Temple and Schur bounds for Cr₄ as a butterfly

All 4 sites are Cr³⁺ (s = 3/2). H = Σ J Sᵢ·Sⱼ over 5 bonds (model values, cm⁻¹):
J = 6 on 1–2
J = 4 on 1–4, 2–3, 2–4
J = 3 on 1–3
Bound E(S), the lowest energy of total spin S, and find the ground state's spin.

Bounds are rounded outwards (lower ones down, upper ones up), and the terms of Schur's sum are rounded up. Errors and differences come from the printed numbers.

With S(…) summing spins, H is H₀ = 6 S₁·S₂ + 4 S(1,2)·S(3,4) plus V = −S₁·S₃. If S(1,2) and S(3,4) have spins a and b, H₀ has Kambe's levels ε = a(a+1) − 2 b(b+1) + 2 S(S+1) − 22.5. Also −S₁·S₃ ≥ −(3/2)×(3/2) = −2.25.

By Weyl, a sector's nth level is at least its nth ε − 2.25; ρ is this bound for n = 2. Its first Kambe state has ⟨H⟩ = η ≥ E, where each bond of V adds J × projection factors × the dot product of the groups it joins. V's squared elements w to other states follow from 6j symbols, and only nonzero ones are listed. Temple gives E ≥ η − Σw/(ρ − η) if η < ρ. The Schur complement gives E ≥ L if L < ρ and Σ w/(ε − 2.25 − L) ≤ η − L.

S = 1, 9 multiplets: (a, b) = (2, 3) at ε = −36.5, (3, 3) at −30.5, (1, 2) at −28.5, (2, 2) at −24.5, …
  η = −36.5 − 1×(1/2)×(1/2)×(−8) = −34.5, and ρ = −32.75.
  To (3, 3) at −30.5: w = 1/4 = 0.25
  To (1, 2) at −28.5: w = 63/50 = 1.26
  To (2, 2) at −24.5: w = 7/40 = 0.175
  To (3, 2) at −18.5: w = 1/400 = 0.0025
  Temple: E ≥ −34.5 − 1.6875/1.75 ≥ −35.465.
  Schur: L = −34.937 works, as 0.25/2.187 + 1.26/4.187 + 0.175/8.187 + 0.0025/14.187 ≤ 0.1144 + 0.301 + 0.0214 + 0.0002 = 0.437 ≤ 0.437.

S = 0, 4 multiplets: (a, b) = (3, 3) at ε = −34.5, (2, 2) at −28.5, (1, 1) at −24.5, (0, 0) at −22.5.
  η = −34.5 − 1×(1/2)×(1/2)×(−12) = −31.5, and ρ = −30.75.
  To (2, 2) at −28.5: w = 63/80 = 0.7875
  Temple: E ≥ −31.5 − 0.7875/0.75 ≥ −32.550.
  Schur: L = −32.089 works, as 0.7875/1.339 ≤ 0.5882 ≤ 0.589.

S = 2, 11 multiplets: (a, b) = (1, 3) at ε = −32.5, (2, 3) at −28.5, (0, 2) at −22.5, (3, 3) at −22.5, …
  η = −32.5 − 1×(1/2)×(1/2)×(−4) = −31.5, and ρ = −30.75.
  To (2, 3) at −28.5: w = 6/5 = 1.2
  To (0, 2) at −22.5: w = 21/16 = 1.3125
  To (1, 2) at −20.5: w = 7/40 = 0.175
  To (2, 2) at −16.5: w = 3/50 = 0.06
  Temple: E ≥ −31.5 − 2.7475/0.75 ≥ −35.164, worse than Weyl's −34.75.
  Schur: L = −32.415 works, as 1.2/1.665 + 1.3125/7.665 + 0.175/9.665 + 0.06/13.665 ≤ 0.7208 + 0.1713 + 0.0182 + 0.0044 = 0.9147 ≤ 0.915.

Diagonalization certifies −34.75369 ≤ E(1) ≤ −34.75368. Errors from that upper end, relative to η − E ≈ −34.5 + 34.75368 = 0.25368, with Schur and Ritz keeping the lowest Kambe states exactly:
  Weyl: ≥ −38.75 (1575%)
  Temple: ≥ −35.465 (280%)
  1 state: ≥ −34.937 (72%), ≤ −34.5 (100%)
  2 states: ≥ −34.870 (46%), ≤ −34.536 (86%)
  3 states: ≥ −34.767 (5.3%), ≤ −34.716 (15%)
  5 states: ≥ −34.75415 (0.19%), ≤ −34.7516 (0.82%)
  7 states: ≥ −34.75370 (<0.01%), ≤ −34.75366 (<0.01%)
With the true second level, about −28.179, in place of ρ, Temple's formula would give −34.5 − 1.6875/6.321 ≈ −34.767, an error of 5.3%.

For other spins Weyl gives E(3) ≥ −24.75 from (0, 3), E(4) ≥ −6.75 from (1, 3), E(5) ≥ 17.25 from (2, 3), and no less for the rest. So S = 1 is lowest, by between −32.415 + 34.75368 = 2.33868 and −31.5 + 34.75369 = 3.25369 cm⁻¹.